Weighted Anderson clusters for a spin-½ Heisenberg strip with four sites, one triangle, one square and one pendant spin per cell

Each cell n ∈ ℤ has spins aₙ, bₙ, cₙ and dₙ of length ½ (ħ = 1), and

H = Σₙ [aₙ·bₙ + aₙ·dₙ + aₙ·aₙ₊₁ + bₙ·cₙ + bₙ·aₙ₊₁ + dₙ·bₙ₊₁].

Bound the ground-state energy per cell, e, by sharing each coupling among its copies in a finite cluster, equally and then optimally.

Gaps come from the printed, rounded bounds.

If the translates of K add up to H, then e is at least K's lowest level. All bounds are verified and rounded outwards. On the consecutive sites a₁, b₁, c₁, d₁, a₂, b₂ (written a₁…b₂), equal shares give

K = (1/2) (a₁·b₁ + a₂·b₂) + a₁·d₁ + a₁·a₂ + b₁·c₁ + b₁·a₂ + d₁·b₂.

The sectors of K begin at −2.5811 for total spin 0 (5 multiplets), −1.961 for 1 (9), −0.537 for 2 (5) and 1.5 for 3 (1). So e ≥ −2.582.

The lowest multiplet has ⟨a₁·b₁⟩ = 0.09 and ⟨a₂·b₂⟩ = −0.39. To first order, moving part of a positive coupling to a copy with a higher mean raises the level. Optimizing and rounding gives

K = 1.25 a₁·b₁ − 0.25 a₂·b₂ + a₁·d₁ + a₁·a₂ + b₁·c₁ + b₁·a₂ + d₁·b₂.

The sectors of K begin at −2.33004 for total spin 0, −2.123 for 1, −0.913 for 2 and 1.5 for 3. So e ≥ −2.331.

Matrix-product states of bond dimension χ give e ≤ −1.523 (χ = 2), −1.796 (χ = 4), −1.878 (χ = 8), −1.890 (χ = 16) and −1.892 (χ = 32 to 48). For 13 of the 29 clusters tried, picked by their results, the table has the lower bound with equal shares, that level's total spin, and the bound with optimized shares. A gap is the distance to −1.892 as a fraction of |e| ≈ 1.892.

cluster | spins | states | equal shares | total spin | gap | optimized | gap | time
d₁…a₃ | 6 | 64 | −2.129 | 1 | 13% | −2.129 | 13% | 0.02 s
d₁…b₃ | 7 | 128 | −2.382 | ½ | 26% | −2.036 | 7.6% | 0.05 s
d₁…c₃ | 8 | 256 | −2.250 | 1 | 19% | −2.036 | 7.6% | 0.08 s
a₁…a₃ | 9 | 512 | −2.057 | ½ | 8.7% | −1.980 | 4.7% | 0.1 s
a₁…b₃ | 10 | 1024 | −2.221 | 0 | 17% | −1.949 | 3.0% | 0.2 s
a₁…c₃ | 11 | 2048 | −2.063 | ½ | 9.0% | −1.948 | 3.0% | 0.3 s
b₁…d₃ | 11 | 2048 | −2.217 | ½ | 17% | −2.020 | 6.8% | 0.4 s
c₁…a₄ | 11 | 2048 | −2.007 | ½ | 6.1% | −1.980 | 4.7% | 0.4 s
d₁…b₄ | 11 | 2048 | −2.161 | ½ | 14% | −1.942 | 2.6% | 0.3 s
d₁…c₄ | 12 | 4096 | −2.060 | 0 | 8.9% | −1.942 | 2.6% | 0.6 s
a₁…a₄ | 13 | 8192 | −1.995 | ½ | 5.4% | −1.924 | 1.7% | 1 s
a₁…b₄ | 14 | 16384 | −2.120 | 0 | 12% | −1.915 | 1.2% | 3 s
d₁…a₅ | 14 | 16384 | −1.958 | 1 | 3.5% | −1.921 | 1.5% | 2 s

So −1.915 ≤ e ≤ −1.892. The lower bound comes from the row a₁…b₄, by a separate certificate that is not printed. Optimized, a₁…b₃ already beats the −1.958 of 14 spins with equal shares. The cluster b₁…d₃, which cuts a₁·b₁, a₁·d₁, a₁·a₂, d₀·b₁ on the left and a₃·a₄, b₃·a₄, d₃·b₄ on the right, leaves an optimized gap of 0.128, which is 2.6 times the 0.050 of d₁…b₄, which cuts a₁·d₁, a₁·a₂, b₁·a₂ on the left and a₄·d₄, a₄·a₅, b₄·c₄, b₄·a₅ on the right.

On a₁…b₄, the rounded shares below, listed from left to right, prove e ≥ −1.917. This cluster's −1.915 in the table above uses the shares before rounding. At the optimum, some state of the lowest level gives all copies of a term one mean. The means are uncertified.

term | copies' means at equal shares | new shares | common mean at the optimum | trial state
aₙ·bₙ | −0.06, −0.15, −0.02, −0.47 | 0.09, 0.45, 0.49, −0.03 | −0.167 | −0.172
aₙ·dₙ | −0.61, −0.55, −0.46 | 0.06, 0.55, 0.39 | −0.538 | −0.548
aₙ·aₙ₊₁ | −0.24, −0.11, −0.47 | 0.25, 0.48, 0.27 | −0.193 | −0.181
bₙ·cₙ | −0.70, −0.61, −0.64 | 0.01, 0.34, 0.65 | −0.583 | −0.602
bₙ·aₙ₊₁ | −0.16, −0.14, −0.07 | 0.21, 0.42, 0.37 | −0.119 | −0.096
dₙ·bₙ₊₁ | −0.28, −0.28, −0.50 | 0.24, 0.63, 0.13 | −0.315 | −0.294

Periodic rings have the uncertified energies per cell −1.9170 for 3 cells (below [−1.915, −1.892]) and −1.8881 for 4 (above).

With coupling J on dₙ·bₙ₊₁, the cluster a₁…b₂ has these rounded best shares. The upper bounds use χ ≤ 16.

J | equal-share bound | shares of aₙ·bₙ | e ≥ | e ≤
0.25 | −2.223 | 1.1, −0.1 | −1.912 | −1.754
0.5 | −2.324 | 1.25, −0.25 | −1.994 | −1.782
1.5 | −2.886 | 1.25, −0.25 | −2.688 | −2.073
2 | −3.216 | 1.25, −0.25 | −3.053 | −2.320